Binary alloy on the two-layer bcc(110) film, with V₁, V₁′, V₂ and W

The infinite two-layer bcc(110) film consists of the integer points (x, y, z) with z = 0 or 1 and x + y + z even, with metric R² = x² + 2y² + 2z². Each site has an occupation n = 0 or 1, and H = Σ V nᵢnⱼ + Σ W nᵢnⱼnₖ, counting each pair once, with couplings labelled by symmetry class. A solute atom has n = 1, and a host atom n = 0. W acts on every image of the triangle (0,0,0), (2,0,0), (1,1,0) (2 per site).

class | R² | example | pairs per site
1 | 3 | (0,0,0) to (1,1,0), Δz = 0 | 2
1′ | 3 | (0,0,0) to (1,0,1), Δz = ±1 | 1
2 | 4 | (0,0,0) to (0,1,1), Δz = ±1 | 1

Bound the least energy per site E₀ at each concentration θ from 0 to 1, for (V₁, V₁′, V₂, W) = (4, 2, 3, 1), (12, 6, 11, −1) and (4, 4, 2, 1).

With spatial averages θ = ⟨n⟩, P = ⟨nᵢnⱼ⟩ and T = ⟨nᵢnⱼnₖ⟩, the energy per site is E = 2V₁P₁ + V₁′P₁′ + V₂P₂ + 2WT. An inequality that holds in every state of a small cluster can be averaged over all the cluster's symmetry images. That makes it a linear constraint on these moments in any configuration, periodic or not. Below, a, b, c, … are the values on a cluster's sites, in order, and brackets give the classes of their pairs. Coexisting domains of two structures attain the chord between their points (θ, E). Kanamori's method proves a chord to be E₀ by writing E minus the chord as a sum of nonnegative terms.

For (4, 2, 3, 1), E = 8P₁ + 2P₁′ + 3P₂ + 2T. A search of periodic cells suggests these structures, with moments (θ, P₁, P₁′, P₂, T):
I: the pure host; (0, 0, 0, 0, 0); E = 0
II: solute atoms only where 2x + z ≡ 0 mod 4 (4-site cell); (1/4, 0, 0, 0, 0); E = 0
III: solute atoms only where y ≡ 0 mod 2 (4-site cell); (1/2, 0, 1/2, 0, 0); E = 1
IV: host atoms only where x + z ≡ 0 mod 3 (6-site cell); (2/3, 1/3, 1/2, 1/3, 0); E = 14/3
V: host atoms only where x + 2y ≡ 0 mod 4 (8-site cell); (3/4, 1/2, 1/2, 1/2, 1/4); E = 7
VI: the pure solute; (1, 1, 1, 1, 1); E = 15

Chord I–II is exact, as E = 8P₁ + 2P₁′ + 3P₂ + 2T ≥ 0.
On the tetrahedron a (0,0,0), b (1,1,0), c (1,0,1), d (0,1,1) [ab, cd in class 1; ac, bd in 1′; ad, bc in 2], the integer N = a+b+c+d has ⟨N⟩ = 4θ and ⟨N²⟩ = 4θ + 4P₁ + 4P₁′ + 4P₂, so (N−1)(N−2) ≥ 0 gives L₁ = 1 − 4θ + 2P₁ + 2P₁′ + 2P₂ ≥ 0.
Chord II–III is exact, as E − (4θ − 1) = L₁ + 6P₁ + P₂ + 2T ≥ 0.
On (0,0,0), (0,1,1) [in class 2], L₂ = ⟨(1−a)(1−b)⟩ = 1 − 2θ + P₂ ≥ 0.
On (0,0,0), (1,1,0) [in class 1], L₃ = ⟨(1−a)(1−b)⟩ = 1 − 2θ + P₁ ≥ 0.
On the sites of L₁, N = a+b+c+d has ⟨N⟩ = 4θ and ⟨N²⟩ = 4θ + 4P₁ + 4P₁′ + 4P₂, so (N−2)(N−3) ≥ 0 gives L₄ = 3 − 8θ + 2P₁ + 2P₁′ + 2P₂ ≥ 0.
Chord III–IV is exact, as E − (22θ − 10) = L₂ + 6L₃ + L₄ + 2T ≥ 0.
On the triangle a (0,0,0), b (2,0,0), c (1,1,0) [ac, bc in class 1; abc in T], L₅ = ⟨c(1−a)(1−b)⟩ = θ − 2P₁ + T ≥ 0.
Chord IV–V is exact, as E − (28θ − 14) = L₂ + 10L₃ + L₄ + 2L₅ ≥ 0.
On (0,0,0), (1,0,1) [in class 1′], L₆ = ⟨(1−a)(1−b)⟩ = 1 − 2θ + P₁′ ≥ 0.
Chord V–VI is exact, as E − (32θ − 17) = 3L₂ + 12L₃ + 2L₅ + 2L₆ ≥ 0.

The formation energies E − 15θ are −15/4 (II), −13/2 (III), −16/3 (IV) and −17/4 (V). A linear program at fixed θ also bounds E₀, starting from the range that the one-site moment leaves each term alone (Fréchet's inequalities). The table gives its bound at the θ of II, III, IV and V as larger clusters are admitted, and the worst gap there, relative to the 5/2 by which III beats a random arrangement with the same θ, which has E = 7/2.

θ | 1/4 | 1/2 | 2/3 | 3/4 | gap
each term alone (Fréchet) | 0 | 0 | 13/3 | 7 | 40%
plus L on ≤ 3 sites | 0 | 0 | 13/3 | 7 | 40%
plus L on ≤ 4 sites | 0 | 1 | 14/3 | 7 | 0

For (12, 6, 11, −1), E = 24P₁ + 6P₁′ + 11P₂ − 2T. The candidates are:
I: θ = 0, E = 0
II: θ = 1/4, E = 0
III: θ = 1/2, E = 3
VII: host atoms only where 2x + z ≡ 0 mod 4 (4-site cell); (3/4, 1/2, 1/2, 1/2, 1/2); E = 39/2
VI: θ = 1, E = 39

On the sites of L₅, ⟨ac(1−b) + bc(1−a)⟩ = 2P₁ − 2T, so L₇ = P₁ − T ≥ 0.
Chord I–II is exact, as E = 2L₇ + 22P₁ + 6P₁′ + 11P₂ ≥ 0.
Chord II–III is exact, as E − (12θ − 3) = 3L₁ + 2L₇ + 16P₁ + 5P₂ ≥ 0.
Chord III–VII is exact, as E − (66θ − 30) = 5L₂ + 16L₃ + 3L₄ + 2L₇ ≥ 0.
Chord VII–VI is exact, as E − (78θ − 39) = 11L₂ + 22L₃ + 6L₆ + 2L₇ ≥ 0.
The formation energies E − 39θ are −39/4 (II), −33/2 (III) and −39/4 (VII). At θ = 1/2 the linear program's bound, with Fréchet's inequalities always kept, drops from 3 to 2 without L₇. No other single L matters there.

For (4, 4, 2, 1), E = 8P₁ + 4P₁′ + 2P₂ + 2T. The candidates are:
I: θ = 0, E = 0
II: θ = 1/4, E = 0
VIII: solute atoms only where x ≡ 0 mod 2 (4-site cell); (1/2, 0, 0, 1/2, 0); E = 1
V: θ = 3/4, E = 15/2
VI: θ = 1, E = 16

Chord I–II is exact, as E = 8P₁ + 4P₁′ + 2P₂ + 2T ≥ 0.
Chord II–VIII is exact, as E − (4θ − 1) = L₁ + 6P₁ + 2P₁′ + 2T ≥ 0.
On the tetrahedron a (0,0,0), b (2,0,0), c (1,1,0), d (1,0,1) [ad, bd in 1′; cd in 2; abc in T], L₈ = ⟨abcd + a(1−b)(1−c)(1−d) + (1−a)(1−c)(1−d) + (1−a)(1−b)(1−d)⟩ = 2 − 5θ + 2P₁′ + P₂ + T ≥ 0.
Chord VIII–V is exact, as E − (26θ − 12) = 8L₃ + 2L₈ ≥ 0.
Chord V–VI is exact, as E − (34θ − 18) = 2L₂ + 12L₃ + 2L₅ + 4L₆ ≥ 0.
The formation energies E − 16θ are −4 (II), −7 (VIII) and −9/2 (V).

The searches whose results were kept took 0.6 s.